Temple and Schur bounds for Cu₄ as a butterfly

All 4 sites are Cu²⁺ (s = 1/2). H = Σ J Sᵢ·Sⱼ over 5 bonds (model values, cm⁻¹):
J = 40 on 2–4
J = 30 on 1–3, 1–4, 2–3
J = 24 on 1–2
Bound E(S), the lowest energy of total spin S, and find the ground state's spin.

Bounds are rounded outwards (lower ones down, upper ones up), and the terms of Schur's sum are rounded up. Errors and differences come from the printed numbers.

With S(…) summing spins, H is H₀ = 24 S₁·S₂ + 30 S(1,2)·S(3,4) plus V = 10 S₂·S₄. If S(1,2) and S(3,4) have spins a and b, H₀ has Kambe's levels ε = −3 a(a+1) − 15 b(b+1) + 15 S(S+1) − 18. Also 10 S₂·S₄ ≥ −10×(1/2)×(1/2 + 1) = −7.5.

By Weyl, a sector's nth level is at least its nth ε − 7.5; ρ is this bound for n = 2. Its first Kambe state has ⟨H⟩ = η ≥ E, where each bond of V adds J × projection factors × the dot product of the groups it joins. V's squared elements w to other states follow from 6j symbols, and only nonzero ones are listed. Temple gives E ≥ η − Σw/(ρ − η) if η < ρ. The Schur complement gives E ≥ L if L < ρ and Σ w/(ε − 7.5 − L) ≤ η − L.

S = 1, 3 multiplets: (a, b) = (1, 1) at ε = −24, (0, 1) at −18, (1, 0) at 6.
  η = −24 + 10×(1/2)×(1/2)×(−1) = −26.5, and ρ = −25.5.
  To (0, 1) at −18: w = 10²×1/8 = 12.5
  To (1, 0) at 6: w = 10²×1/8 = 12.5
  Temple: E ≥ −26.5 − 25/1 ≥ −51.50, worse than Weyl's −31.5.
  Schur: L = −29.83 works, as 12.5/4.33 + 12.5/28.33 ≤ 2.887 + 0.442 = 3.329 ≤ 3.33.

S = 0, 2 multiplets: (a, b) = (1, 1) at ε = −54, (0, 0) at −18.
  η = −54 + 10×(1/2)×(1/2)×(−2) = −59, and ρ = −25.5.
  To (0, 0) at −18: w = 10²×3/16 = 18.75
  Temple: E ≥ −59 − 18.75/33.5 ≥ −59.56.
  Schur: L = −59.56 works, as 18.75/34.06 ≤ 0.551 ≤ 0.56.

Diagonalization certifies −28.289 ≤ E(1) ≤ −28.288. Errors from that upper end, relative to η − E ≈ −26.5 + 28.288 = 1.788, with Schur and Ritz keeping the lowest Kambe states exactly:
  Weyl: ≥ −31.5 (180%)
  Temple: ≥ −51.50 (1298%)
  1 state: ≥ −29.83 (86%), ≤ −26.5 (100%)
  2 states: ≥ −28.43 (7.9%), ≤ −27.77 (29%)
Second-order perturbation theory, −26.5 − 12.5/6 − 12.5/30 ≈ −29.00, is too low by 40% of η − E.

For other spins Weyl gives E(2) ≥ 28.5 from (1, 1). So S = 0 is lowest, by between −28.289 + 59 = 30.711 and −28.288 + 59.56 = 31.272 cm⁻¹.